A moment hierarchy for spins 1 on a pentagonal cupola

All 15 sites have spin s = 1. H = Σ J Sᵢ·Sⱼ over 25 bonds:
J = 1 on the path 1–2–…–10, the path 11–12–…–15, 1–10, 1–11, 2–11, 3–12, 4–12, 5–13, 6–13, 7–14, 8–14, 9–15, 10–15, 11–15
It has 1.4×10⁷ states and 10 site symmetries. Enclose its ground-state energy E₀.

Bounds are rounded outwards (lower ones down, upper ones up). Gaps and percentages come from the printed bounds.

Luttinger–Tisza. As a matrix, J + diag(μ) ⪰ 0 for μ = 2 on {1…10} and 2.62 on {11…15}. Then H + ½Σ μSᵢ² is a sum of squares, and E₀ ≥ −½Σ μ s(s+1) = −½(10×2×2 + 5×2.62×2) ≥ −33.100. With s² instead, unentangled states have ⟨H⟩ ≥ −16.550.

Or split H into solvable pieces and their symmetry images, and add up the minima. S(A) sums the spins on the sites A:
  0.5 S₁₁·S(1,2,12,15) ≥ −0.5×1×(4 + 1) = −2.5 [5 images]
  0.5 S₁·S(2,10,11) ≥ −0.5×1×(3 + 1) = −2 [10 images]
Pairs in several pieces get their full J: 2×0.5 = 1 on 1–2, 1–10, 1–11, 11–12 (and pairs equivalent by symmetry). So E₀ ≥ −5×2.5 − 10×2 = −32.5. Luttinger–Tisza's optimum would make 0.5 S₁₁·S(1,2,12,15) ≈ −2.62, below its minimum.

Singlets on 1–11, 2–3, 4–12, 5–13, 6–7, 8–14, 9–15 give E₀ ≤ −7×2 = −14.

Matrix-product states of spin 0 keeping 10, 30, 100 and 300 multiplets (3 s) certify E₀ ≤ −22.761, −23.045, −23.084 and −23.084. From below, minimize ⟨H⟩ over moments that obey ⟨O†O⟩ ≥ 0 for O in a growing span of operators, and two commutator conditions that any ground state meets. Quadratics are Sᵢ·Sⱼ, Sᵢ×Sⱼ and the symmetric traceless tensors SᵢᵃSⱼᵇ (also with i = j). Gaps are relative to the best trial energy, −23.084:
  the identity and the 15 spins, which is Luttinger–Tisza with the best μ (14 moments, <0.1 s): E₀ ≥ −33.091, gap 43%
  + quadratics on the 25 bonds (154 moments, <0.1 s): E₀ ≥ −24.696, gap 7.0%
  + quadratics on 60 pairs within distance 2 (454 moments, 0.3 s): E₀ ≥ −24.487, gap 6.1%
  + quadratics on all 105 pairs (609 moments, 1 s): E₀ ≥ −24.262, gap 5.1%
  + ⟨[H, Sᵢ·Sⱼ×Sₖ]⟩ = 0 (609 moments, 2 s): E₀ ≥ −24.207, gap 4.9%
  + ⟨[O†, [H, O]]⟩ ≥ 0 (609 moments, 5 s): E₀ ≥ −24.029, gap 4.1%
  + Sᵢ(Sⱼ·Sₖ) and Sᵢ·Sⱼ×Sₖ on connected sites (2446 moments, 10 s): E₀ ≥ −23.452, gap 1.6%
So −1.5635 ≤ E₀/15 ≤ −1.5389. Entanglement gains at least −16.55 + 23.084 = 6.534, and the enclosure's width, 0.368, is 5.6% of that.

The quadratics gain 8.829 in reaching −24.262. That bound falls to −24.835 (6% of the gain lost) without Sᵢ·Sⱼ, falls to −28.641 (50% of the gain lost) without Sᵢ×Sⱼ and falls to −24.330 (under 1% of the gain lost) without the tensors.

Uncertified mean ⟨Sᵢ·Sⱼ⟩ in the last relaxation (trial state in brackets), for 70 of the 105 pairs:
  distance 1: −0.652 (−0.564) on 5 pairs like 1–2, −1.554 (−1.587) on 5 pairs like 1–10, −0.692 (−0.690) on 10 pairs like 1–11, −1.100 (−1.085) on 5 pairs like 11–12
  distance 2: 0.416 (0.370) on 10 pairs like 1–3, 0.259 (0.240) on 10 pairs like 1–12, 0.502 (0.508) on 10 pairs like 1–15
  distance 3: −0.536 (−0.459) on 5 pairs like 1–4
  distance 4: 0.460 (0.404) on 10 pairs like 1–5
The pieces' gap of 41% arises as the trial state's unrounded correlations give 0.5 S₁₁·S(1,2,12,15) ≈ −1.78 against −2.5 and 0.5 S₁·S(2,10,11) ≈ −1.42 against −2.

With ⟨H⟩ at most the trial energy, quadratics and commutators certify that in any ground state ⟨Sᵢ·Sⱼ⟩, averaged over the 5 pairs like 1–2, is in [−1.321, 0.118], which leaves its sign open. Likewise S(S+1) ≤ 5.5, so the total spin is at most 1.